Raising a lower bound with many small moment matrices: 7 electrons in 5 orbitals of Cu(CN)H₂⁻ with its Cu–C bond stretched to 2.40 Å

Cu(CN)H₂⁻, trigonal planar at the metal, with its Cu–C bond stretched from 1.83 to 2.40 Å. It lies in the yz plane. Bond lengths in Å: Cu–H4, Cu–H5 1.51. We keep 7 electrons in 5 localized ROHF/def2-SVP orbitals of the doublet, and freeze the other 38. Filled in the mean field: 1 = sp(C), 2 = σ(Cu–H4), 3 = σ(Cu–H5). Half filled: 4 = dyz(Cu). Empty: 5 = σ*(H4–Cu–H5).

Let a_p and b_p remove an up and a down electron from orbital p, and E_pq = a_p†a_q + b_p†b_q. Then H = Σ h_pq E_pq + ½ Σ (pq|rs) (E_pq E_rs − δ_qr E_ps) is defined by these rounded integrals, with h_pq = h_qp and (pq|rs) = (qp|rs) = (rs|pq). Any others are set to zero. That can drop small repulsion integrals. With that and the rounding, this H is only a model of the active space. Energies are in millihartree.
h11 = −1966, h22 = −2012, h33 = −2012, h44 = −2571, h55 = −1504, h12 = −29, h13 = −29, h15 = 7, h23 = −10, h24 = 193, h25 = −12, h34 = −193, h35 = −12
(11|11) = 586, (11|22) = 191, (11|33) = 191, (11|44) = 280, (11|55) = 272, (22|22) = 538, (22|33) = 227, (22|44) = 376, (22|55) = 313, (33|33) = 538, (33|44) = 376, (33|55) = 313, (44|44) = 991, (44|55) = 350, (55|55) = 302
(14|14) = 2, (15|15) = 35, (23|23) = 2, (24|24) = 28, (25|25) = 50, (34|34) = 28, (35|35) = 50, (45|45) = 8
(11|12) = 4, (11|13) = 4, (11|15) = 86, (11|24) = −13, (11|25) = −17, (11|34) = 13, (11|35) = −17, (22|12) = −9, (22|14) = 2, (22|15) = −19, (22|23) = −6, (22|24) = 13, (22|25) = 92, (22|34) = 29, (22|35) = −18, (22|45) = 14, (33|13) = −9, (33|14) = −2, (33|15) = −19, (33|23) = −6, (33|24) = −29, (33|25) = −18, (33|34) = −13, (33|35) = 92, (33|45) = −14, (44|12) = 6, (44|13) = 6, (44|15) = −29, (44|23) = −12, (44|24) = −122, (44|25) = −16, (44|34) = 122, (44|35) = −16, (55|15) = −2, (55|23) = −4, (55|24) = −10, (55|25) = 18, (55|34) = 10, (55|35) = 18
(12|15) = −2, (12|24) = −2, (12|25) = −6, (13|15) = −2, (13|34) = 2, (13|35) = −6, (14|45) = −3, (15|24) = 2, (15|25) = −2, (15|34) = −2, (15|35) = −2, (23|25) = −4, (23|35) = −4, (24|25) = 17, (24|34) = −18, (25|35) = −4, (25|45) = 9, (34|35) = −17, (35|45) = −9

E₀ is the lowest energy of this finite-basis H for 7 electrons with total spin 1/2. ⟨H⟩ is linear in the moments γ_pq = ⟨E_pq⟩ and Γ(pq|rs) = ⟨E_pq E_rs⟩ − δ_qr γ_ps, the spin-free one- and two-electron reduced density matrices (RDMs). As H is real, we can take the state to be real, with γ_pq = γ_qp and Γ(pq|rs) = Γ(rs|pq) = Γ(qp|sr). Minimizing ⟨H⟩ over all values of the moments that meet a chosen set of necessary conditions is a semidefinite program, and gives a lower bound (the variational 2-RDM method, or bootstrap).

Our operators are the excitations E_pq, the triplet excitations M_pq = √6 b_p†a_q, the singlet pairs S_pq = b_q a_p + b_p a_q, the triplet pairs T_pq = √6 a_q a_p, the hole pairs S† and T†, and c_p = √2 a_p and c†. The square roots only clear fractions. Averaging a state over all directions of its spin leaves γ and Γ unchanged, so we always do so, for trial states too. Then γ and Γ determine the averages of our operators' products. Normal ordering gives
⟨S_pq†S_rs⟩ = Γ(pr|qs) + Γ(ps|qr)
⟨T_pq†T_rs⟩ = Γ(pr|qs) − Γ(ps|qr)
For holes, add 2δ_pq w_rs + 2δ_rs w_pq − δ_ps w_rq − δ_rq w_ps to each Γ(pq|rs), where w = δ − γ.

The N-representability conditions that we impose are:
- Sum rules, two for the number of electrons and one for the total spin: Σ γ_pp = 7, Σ_r Γ(pq|rr) = 6γ_pq and Σ Γ(pq|qp) = −12.
- Box bounds: 0 ≤ γ_pp ≤ 2, 0 ≤ Γ(pp|qq) ≤ 4, and any other γ is within ±1 and Γ within ±2.
- ⟨A†A⟩ ≥ 0 for each single operator A above.
- The square O†O has ⟨O†O⟩ ≥ 0 for every real combination O of the operators in a chosen basis, so that their moment matrix ⟨A†B⟩ is positive semidefinite. It has a block for each type of operator, and the constant 1 counts as type E. Complete blocks give the P (S, T), Q (S†, T†) and G (E, M) conditions.

This H is small enough to diagonalize, so we do that first. To make a trial state, we take the main kets of the exact lowest state, and optimize and round their amplitudes. This trial state, which we don't normalize, gives an upper bound. In its kets, pq creates the singlet pair a_p†b_q† + a_q†b_p†, pp creates a_p†b_p†, and a lone p creates a_p†.
ψ = 500|11 22 33 4⟩ − 21|11 22 55 4⟩ − 21|11 33 55 4⟩ − 12|22 33 55 4⟩ − 8|11 22 44 5⟩ + 8|11 33 44 5⟩ − 6|11 22 55 3⟩ + 6|11 33 55 2⟩ − 4|11 23 55 4⟩ − 3|11 22 35 4⟩ − 3|11 25 33 4⟩ + 3|14 22 33 5⟩ − 2|12 33 55 4⟩ − 2|13 22 55 4⟩
Its energy is U ≈ −8456.842, and its correlation energy, counted from its first ket, is 5.8. The orbitals hold 2.00, 2.00, 2.00, 1.00 and 0.01 electrons, each rounded separately. By the gap we mean U minus the lower bound, and by a gain or loss a rise or fall of the lower bound. We also solve with complete blocks beforehand, and use that bound and E₀ to judge our progress and decide when to stop.

We start with these operators in the basis:
Complete blocks: E
The bound is then −8480.87.

Small matrices are cheaper than large ones, so instead of enlarging that basis we now choose small sets of operators of one type, and require each set's own moment matrix to be positive semidefinite. Sets may overlap. A step can start a new set, extend one, or merge two, and its cost is the number of new entries below the diagonal. At each step we look for moves that would rule out the current minimizer, and shortlist them by cheap estimates that use ψ. We try each candidate by solving again, and keep the one that gains most for its cost. Those that we show or work through are picked afterwards: the best of each sort of move, and a random sample of the others. Choices are made before rounding, and ties or very near ties are broken arbitrarily. Gains, losses and computed bounds follow from the rounded gaps, so a very small gain or loss shows as zero. Moments, matrix entries, weights and other diagnostics are each rounded from unrounded values, so they can disagree in the last digits, or show as zero when small. Numbers are computed in floating point unless they are called proved. Proved bounds are rounded outwards, and the windows between them come from the printed numbers, as do percentages. By the minimizer we mean the optimal moments, taken near their analytic centre if they aren't unique.

Step 1, showing only what we keep:
step | gap | choice | cost | gain
1 | 24.03 | start {S22†, S55†} | 1 | 3.45

The dual solution is a certificate: it writes ⟨H⟩ as the bound plus nonnegative terms, such as weighted squares. A term's slack is its value in ψ, so the slacks add up to the gap and show where the bound, or ψ, falls short. In a tight certificate, an operator's square can therefore have a large weight only if the operator nearly annihilates ψ. A certificate's split into squares isn't unique, so squares that we quote in different places can come from different splits.

Step 2. The gap is 20.58. We try 19 candidates, and show 7.
Terms with most slack, taking at most one from each block: the square of E33 + 0.74 E55 + 0.66 E22 − 4.48 + … with weight 167 has 9.
The minimizer has Γ(14|14) = −0.073 (0.00 in ψ; coefficient 2 in ⟨H⟩, counting every term with this moment), γ44 = 1.038 (1.00 in ψ), γ11 = 1.989, Γ(11|11) = 1.98 and Γ(44|44) = 0.08. For O = S11† + S44†,
⟨O†O⟩ = [4 − 4γ11 + 2Γ(11|11)] + [4 − 4γ44 + 2Γ(44|44)] + 4Γ(14|14) = 0.00 + 0.01 − 0.29 = −0.28, against 0.003 in ψ.
candidate | a violated O | ⟨O†O⟩ | in ψ | cost | gain
add S11† to {S22†, S55†} | S11† + 0.1 S55† | −0.037 | 0.023 | 2 | 1.91
add S33† to {S22†, S55†} | S33† + 0.2 S55† | −0.11 | 0.10 | 2 | 4.57
start {M35, M53} | M35 − 0.2 M53 | −0.16 | 0.15 | 1 | 2.49
start {S11, S33, S55} | S55 + 0.2 S33 + 0.1 S11 | −0.14 | 0.13 | 3 | 1.98
start {S11†, S44†} | S11† + S44† | −0.28 | 0.003 | 1 | 0.09
start {S33†, S44†, S55†} | S33† + 0.8 S44† + 0.2 S55† | −0.50 | 0.10 | 3 | 5.34
start {S33†, S55†} | S33† + 0.2 S55† | −0.11 | 0.10 | 1 | 3.75
We start {S33†, S55†}.

Step 3. The gap is 16.83. We try 19 candidates, and show 8.
Slack in each block or other part of the certificate, leaving out any that rounds to zero: single operators 1.0, E 14.5, S† 1.3.
candidate | a violated O | ⟨O†O⟩ | in ψ | cost | gain
merge {S22†, S55†} and {S33†, S55†} | S22† + S33† + 0.2 S55† | −0.076 | 0.054 | 1 | 0.82
add S11† to {S22†, S55†} | S11† + 0.1 S55† | −0.036 | 0.023 | 2 | 1.94
add S11† to {S33†, S55†} | S11† + 0.1 S55† | −0.036 | 0.023 | 2 | 1.94
add S35† to {S33†, S55†} | S33† + 0.7 S35† + 0.1 S55† | −0.042 | 0.017 | 2 | 1.18
start {M15, M51} | M15 − 0.1 M51 | −0.053 | 0.035 | 1 | 1.27
start {S22†, S23†, S44†} | S44† + 0.8 S22† − 0.6 S23† | −0.47 | 0.008 | 3 | 2.76
start {S24†, S44†} | S24† − S44† | −0.086 | 0.0008 | 1 | 2.16
start {S34†, S44†} | S34† + S44† | −0.086 | 0.0008 | 1 | 2.16
We start {S24†, S44†}.

Step 4. The gap is 14.67. We try 19 candidates, and show 6.
Terms with most slack: the square of E34 − 0.94 E24 − 0.74 E33 + 3.79 + … with weight 67 has 5.9.
The minimizer has Γ(24|24) = −0.11 (0.00 in ψ; coefficient 28 in ⟨H⟩), γ22 = 1.98, γ44 = 1.02, Γ(22|22) = 1.97 and Γ(44|44) = 0.04. For O = S44† + 0.9 S22†,
⟨O†O⟩ = [4 − 4γ44 + 2Γ(44|44)] + 0.81[4 − 4γ22 + 2Γ(22|22)] + 3.6Γ(24|24) = 0.00 + 0.02 − 0.40 = −0.38, against 0.008 in ψ.
candidate | a violated O | ⟨O†O⟩ | in ψ | cost | gain
merge {S22†, S55†} and {S33†, S55†} | S22† + S33† + 0.2 S55† | −0.056 | 0.054 | 1 | 0.90
add S11† to {S22†, S55†} | S11† + 0.1 S55† | −0.038 | 0.023 | 2 | 2.22
add S22† to {S24†, S44†} | S44† + 0.9 S22† | −0.38 | 0.008 | 2 | 1.31
start {S11†, S55†} | S11† + 0.1 S55† | −0.038 | 0.023 | 1 | 1.87
start {S22†, S23†, S44†} | S44† + 0.8 S22† − 0.6 S23† | −0.49 | 0.008 | 3 | 3.09
start {S22†, S33†, S44†} | S44† + 0.7 S22† + 0.7 S33† | −0.57 | 0.015 | 3 | 2.61
We start {S11†, S55†}.

Step 5. The gap is 12.80. We try 18 candidates, and show 7.
The minimizer has γ44 = 1.021 (1.000 in ψ) and γ12 = 0.013 (0.000 in ψ; coefficient −58 in ⟨H⟩). For A = T14† and B = T24†,
⟨A†A⟩ = 6 − 3γ11 − 3γ44 + Γ(11|44) − Γ(14|41) = 0.002
⟨A†B⟩ = −3γ12 + Γ(12|44) − Γ(14|42) = −0.030, ⟨B†B⟩ = 6 − 3γ22 − 3γ44 + Γ(22|44) − Γ(24|42) = 0.001
So O = A + B has ⟨O†O⟩ = −0.057, against 0.0065 in ψ.
candidate | a violated O | ⟨O†O⟩ | in ψ | cost | gain
merge {S22†, S55†} and {S33†, S55†} | S22† + S33† + 0.2 S55† | −0.051 | 0.054 | 1 | 0.87
merge {S33†, S55†} and {S24†, S44†} | S44† + 0.9 S33† + 0.04 S24† | −0.34 | 0.008 | 4 | 1.34
add S44† to {S22†, S55†} | S22† + S44† | −0.43 | 0.009 | 2 | 1.44
add S34† to {S33†, S55†} | S34† − 0.8 S33† | −0.039 | 0.0085 | 2 | 1.16
add S33† to {S24†, S44†} | S44† + 0.9 S33† | −0.34 | 0.008 | 2 | 1.10
start {S22†, S44†} | S22† + S44† | −0.43 | 0.009 | 1 | 1.38
start {T14†, T24†} | T14† + T24† | −0.057 | 0.0065 | 1 | 0.38
We start {S22†, S44†}.

Step 6. The gap is 11.42. We try 18 candidates, and show 6.
The minimizer has Γ(24|34) = 0.08 (0.00 in ψ; coefficient −36 in ⟨H⟩). For A = S23† and B = S44†,
⟨A†A⟩ = 2 − γ22 − γ33 + Γ(22|33) + Γ(23|32) = 0
⟨A†B⟩ = 2Γ(24|34) = 0.17, ⟨B†B⟩ = 4 − 4γ44 + 2Γ(44|44) = 0.00
So O = A − B has ⟨O†O⟩ = −0.34, against 0.001 in ψ.
candidate | a violated O | ⟨O†O⟩ | in ψ | cost | gain
merge {S22†, S55†} and {S33†, S55†} | S22† + S33† + 0.2 S55† | −0.048 | 0.054 | 1 | 0.74
merge {S33†, S55†} and {S24†, S44†} | S44† + 0.9 S33† + 0.1 S24† | −0.35 | 0.008 | 4 | 1.48
add S23† to {S24†, S44†} | S23† − S44† | −0.34 | 0.001 | 2 | 1.66
add S23† to {S22†, S44†} | S23† − S44† | −0.34 | 0.001 | 2 | 1.75
start {S23†, S44†} | S23† − S44† | −0.34 | 0.001 | 1 | 1.65
start {T14†, T34†} | T34† + 0.9 T14† | −0.047 | 0.0063 | 1 | 0.33
We start {S23†, S44†}.

Step 7. The gap is 9.77. We try 18 candidates, and show 6.
Terms with most slack: the square of E33 − 0.99 E34 + 0.65 E35 − 3.48 + … with weight 107 has 3.7.
candidate | a violated O | ⟨O†O⟩ | in ψ | cost | gain
merge {S33†, S55†} and {S22†, S44†} | S33† + S44† + 0.03 S22† | −0.48 | 0.010 | 4 | 2.62
add S11† to {S22†, S55†} | S11† + S22† + 0.1 S55† | −0.042 | 0.0056 | 2 | 0.48
add S44† to {S33†, S55†} | S33† + S44† | −0.48 | 0.009 | 2 | 2.03
start {S33†, S44†} | S33† + S44† | −0.48 | 0.009 | 1 | 1.94
start {T14†, T34†} | T34† + 0.9 T14† | −0.046 | 0.0063 | 1 | 0.32
start {T15†, T25†, T35†} | T15† + 0.9 T25† + 0.8 T35† | −0.18 | 0.001 | 3 | 1.24
We start {S33†, S44†}.

Step 8. The gap is 7.83. We try 20 candidates, and show 7.
The minimizer has Γ(33|33) = 1.978 (1.995 in ψ) and Γ(35|35) = −0.16 (−0.08 in ψ; coefficient 50 in ⟨H⟩). For A = S11†, B = S33† and C = S55†,
⟨A†A⟩ = 4 − 4γ11 + 2Γ(11|11) = 0.010
⟨A†B⟩ = 2Γ(13|13) = −0.008, ⟨B†B⟩ = 4 − 4γ33 + 2Γ(33|33) = 0.025
⟨A†C⟩ = 2Γ(15|15) = −0.20, ⟨B†C⟩ = 2Γ(35|35) = −0.31, ⟨C†C⟩ = 4 − 4γ55 + 2Γ(55|55) = 3.90
So O = A + B + 0.1C has ⟨O†O⟩ = −0.044, against 0.0056 in ψ.
candidate | a violated O | ⟨O†O⟩ | in ψ | cost | gain
merge {S22†, S55†} and {S33†, S55†} | S22† + S33† + 0.1 S55† | −0.043 | 0.0010 | 1 | 0.56
merge {S33†, S55†} and {S11†, S55†} | S11† + S33† + 0.1 S55† | −0.044 | 0.0056 | 1 | 0.42
add S34† to {S33†, S55†} | S34† − 0.7 S33† | −0.033 | 0.0071 | 2 | 0.88
add S44† to {S11†, S55†} | S44† + 0.9 S11† | −0.12 | 0.003 | 2 | 0.04
start {M11, M21} | M11 + 0.7 M21 | −0.064 | 0.0058 | 1 | 0.33
start {T15†, T25†} | T15† + T25† | −0.086 | 0.0009 | 1 | 0.33
start {T15†, T25†, T35†} | T15† + 0.9 T25† + 0.9 T35† | −0.19 | 0.001 | 3 | 1.17
We merge {S22†, S55†} and {S33†, S55†}.

Step 9. The gap is 7.27. We try 22 candidates, and show 7.
Slack by part: single operators 0.2, E 5.9, S† 1.2.
The minimizer has γ23 = 0.010 (0.001 in ψ; coefficient −20 in ⟨H⟩) and Γ(11|33) = 3.95 (3.99 in ψ). For A = T12† and B = T13†,
⟨A†A⟩ = 6 − 3γ11 − 3γ22 + Γ(11|22) − Γ(12|21) = 0
⟨A†B⟩ = −3γ23 + Γ(11|23) − Γ(12|31) = −0.010, ⟨B†B⟩ = 6 − 3γ11 − 3γ33 + Γ(11|33) − Γ(13|31) = 0.000
So O = A + B has ⟨O†O⟩ = −0.020, against 0 in ψ.
candidate | a violated O | ⟨O†O⟩ | in ψ | cost | gain
merge {S11†, S55†} and {S22†, S33†, S55†} | S11† + 0.7 S22† + 0.7 S33† + 0.1 S55† | −0.042 | 0.0012 | 2 | 0.48
add S22† to {S11†, S55†} | S11† + S22† + 0.1 S55† | −0.036 | 0.0056 | 2 | 0.33
add S44† to {S11†, S55†} | S44† + 0.9 S11† | −0.12 | 0.003 | 2 | 0.04
add S45† to {S22†, S33†, S55†} | S22† − 0.8 S33† + 0.3 S45† | −0.092 | 0.059 | 3 | 1.43
start {S34†, S44†} | S34† + S44† | −0.044 | 0.0008 | 1 | 0.48
start {T12†, T13†} | T12† + T13† | −0.020 | 0 | 1 | 0.22
start {T15†, T25†} | T15† + 0.9 T25† | −0.064 | 0.0007 | 1 | 0.36
We add S45† to {S22†, S33†, S55†}.

Step 10. The gap is 5.84. We try 22 candidates, and show 6.
Terms with most slack: the square of E35 + 0.85 E33 − 0.68 E25 − 0.97 + … with weight 95 has 1.5; the square of S22† + 0.98 S33† + 0.14 S55† + … with weight 44 has 0.7.
candidate | a violated O | ⟨O†O⟩ | in ψ | cost | gain
merge {S11†, S55†} and {S22†, S33†, S45†, S55†} | S11† + 0.7 S22† + 0.7 S33† + 0.2 S55† + 0.001 S45† | −0.048 | 0.055 | 3 | 0.55
add S22† to {S11†, S55†} | S11† + 0.9 S22† + 0.1 S55† | −0.032 | 0.0066 | 2 | 0.39
add S11† to {S23†, S44†} | S44† + 0.9 S11† | −0.11 | 0.003 | 2 | 0.15
start {S33†, S34†} | S34† − 0.7 S33† | −0.047 | 0.0071 | 1 | 0.73
start {T14†, T24†} | T14† + 0.8 T24† | −0.031 | 0.0046 | 1 | 0.24
start {T15†, T25†} | T15† + 0.9 T25† | −0.064 | 0.0007 | 1 | 0.30
We start {S33†, S34†}.

Step 11. The gap is 5.11. We try 20 candidates, and show 7.
Slack by part: single operators 0.1, E 3.6, S† 1.4.
The minimizer has Γ(15|15) = −0.09 (−0.05 in ψ; coefficient 35 in ⟨H⟩) and Γ(25|25) = −0.13 (−0.08 in ψ; coefficient 50 in ⟨H⟩). For A = S11†, B = S22† and C = S55†,
⟨A†A⟩ = 4 − 4γ11 + 2Γ(11|11) = 0.009
⟨A†B⟩ = 2Γ(12|12) = −0.003, ⟨B†B⟩ = 4 − 4γ22 + 2Γ(22|22) = 0.023
⟨A†C⟩ = 2Γ(15|15) = −0.19, ⟨B†C⟩ = 2Γ(25|25) = −0.26, ⟨C†C⟩ = 4 − 4γ55 + 2Γ(55|55) = 3.92
So O = A + 0.9B + 0.1C has ⟨O†O⟩ = −0.023, against 0.0066 in ψ.
candidate | a violated O | ⟨O†O⟩ | in ψ | cost | gain
merge {S11†, S55†} and {S22†, S33†, S45†, S55†} | S11† + 0.7 S22† + 0.7 S33† + 0.1 S55† + 0.002 S45† | −0.037 | 0.0012 | 3 | 0.68
add S13† to {S11†, S55†} | S13† − 0.7 S11† | −0.013 | 0.0017 | 2 | 0.38
add S22† to {S11†, S55†} | S11† + 0.9 S22† + 0.1 S55† | −0.023 | 0.0066 | 2 | 0.46
add S44† to {S11†, S55†} | S44† + 0.9 S11† | −0.10 | 0.003 | 2 | 0.04
add S11† to {S22†, S33†, S45†, S55†} | S11† + 0.9 S22† + 0.1 S55† | −0.023 | 0.0066 | 4 | 0.68
start {M12, M22} | M22 + 0.9 M12 | −0.10 | 0.004 | 1 | 0.44
start {S11†, S12†} | S12† − 0.7 S11† | −0.013 | 0.0017 | 1 | 0.34
We start {M12, M22}.

Step 12. The gap is 4.67. We try 25 candidates, and show 8.
The off-diagonal moments that lower the minimizer's energy most, relative to ψ, are γ24 = −0.010 (−0.001 in ψ; coefficient 386 in ⟨H⟩), γ34 = 0.010 (0.001 in ψ; coefficient −386 in ⟨H⟩), Γ(22|25) = −0.030 (−0.012 in ψ; coefficient 184 in ⟨H⟩) and Γ(33|35) = −0.027 (−0.012 in ψ; coefficient 184 in ⟨H⟩).
candidate | a violated O | ⟨O†O⟩ | in ψ | cost | gain
merge {S33†, S44†} and {S33†, S34†} | S34† + S44† | −0.015 | 0.0008 | 1 | 0.22
add S34† to {S24†, S44†} | S34† + S44† | −0.015 | 0.0008 | 2 | 0.40
add S11† to {S22†, S44†} | S11† + S44† | −0.11 | 0.003 | 2 | 0.03
add S11† to {S33†, S44†} | S11† + S44† | −0.11 | 0.003 | 2 | 0.03
add S24† to {S22†, S33†, S45†, S55†} | S24† + 0.9 S22† + 0.1 S55† | −0.035 | 0.015 | 4 | 0.39
start {M33, M35} | M33 − 0.8 M35 | −0.039 | 0.0065 | 1 | 0.36
start {S22†, S24†} | S24† + 0.5 S22† | −0.011 | 0.0048 | 1 | 0.15
start {S24†, S34†} | S24† − 0.9 S34† | −0.011 | 0.0050 | 1 | 0.11
We start {M33, M35}.

Steps 13 to 25, showing only what we keep:
step | gap | choice | cost | gain
13 | 4.31 | merge {S33†, S44†} and {S33†, S34†} | 1 | 0.36
14 | 3.95 | start {M22, M25} | 1 | 0.37
15 | 3.58 | start {T15†, T35†} | 1 | 0.23
16 | 3.35 | merge {S24†, S44†} and {S23†, S44†} | 1 | 0.17
17 | 3.18 | start {M11, M15} | 1 | 0.17
18 | 3.01 | add S34† to {S22†, S33†, S45†, S55†} | 4 | 0.49
19 | 2.523 | start {S44, S55} | 1 | 0.103
20 | 2.420 | add S24† to {S22†, S33†, S34†, S45†, S55†} | 5 | 0.301
21 | 2.119 | start {T25†, T35†} | 1 | 0.089
22 | 2.030 | start {S23†, S34†} | 1 | 0.045
23 | 1.985 | start {T23†, T35†} | 1 | 0.046
24 | 1.939 | merge {M12, M22} and {M22, M25} | 1 | 0.039
25 | 1.900 | start {T14†, T24†, T34†} | 3 | 0.096

We stop here to keep the program small. We end with 14 sets and 36 entries, for which the bound is −8458.646 and the gap is 1.804:
set | loss if removed
M33, M35 | 0.505
M11, M15 | 0.251
M12, M22, M25 | 0.517
S44, S55 | 0.134
S11†, S55† | 1.40
S22†, S44† | 2.37
S33†, S34†, S44† | 2.71
S23†, S24†, S44† | 3.01
S22†, S24†, S33†, S34†, S45†, S55† | 8.39
S23†, S34† | 0.120
T15†, T35† | 0.058
T25†, T35† | 0.122
T23†, T35† | 0.045
T14†, T24†, T34† | 0.096
Merging all the sets of each type would take 79 entries and leave a gap of 1.577.

Completing every block, which gives all of P, Q and G, would leave a gap of 0.469. Adding the T1 and T2 conditions as well, ⟨O†O + OO†⟩ ≥ 0 for every cubic O, would leave 0.043.

The sum-of-squares certificate for the conditions that we chose, rounded to rational numbers and verified in exact arithmetic, proves E₀ ≥ −8458.646. These are some of its main squares:
weight | operator | slack
172 | E15 + 0.24 E11 + 0.15 E55 − 0.7 + … | 0.10
165 | S33† − 0.08 S34† + 0.05 S22† + 0.05 S55† + … | 0.07
160 | S22† + 0.06 S24† + 0.05 S55† + 0.05 S45† + … | 0.08
149 | E35 + 0.32 E33 + 0.22 E55 − 0.6 + … | 0.18
146 | E25 + 0.35 E22 + 0.23 E55 − 0.82 + … | 0.16
23 | E23 − 0.76 E32 − 0.67 E34 + 0.85 + … | 0.08
Since E15 puts an electron into the nearly full sp(C), it nearly annihilates ψ, and its square averages to only 0.0012 there.
To see why S33† and S55† go together, note that S33†|11 22 55 4⟩ = S55†|11 22 33 4⟩. These kets have amplitudes −21 and 500 in ψ, so they cancel in S33† + 0.042 S55†. Its square averages to 0.0010 in ψ, against 0.0080 for S33† alone.
Note that S22†|11 33 55 4⟩ = S55†|11 22 33 4⟩. These kets have amplitudes −21 and 500 in ψ, so they cancel in S22† + 0.042 S55†. Its square averages to 0.0010 in ψ, against 0.0080 for S22† alone.

With the trial state, we have proved −8458.646 ≤ E₀ ≤ −8456.841, a window of 1.805, or 31% of ψ's correlation energy. Our earlier diagonalization gave E₀ ≈ −8456.884, so the lower bound is off by 1.762 and the upper by 0.043.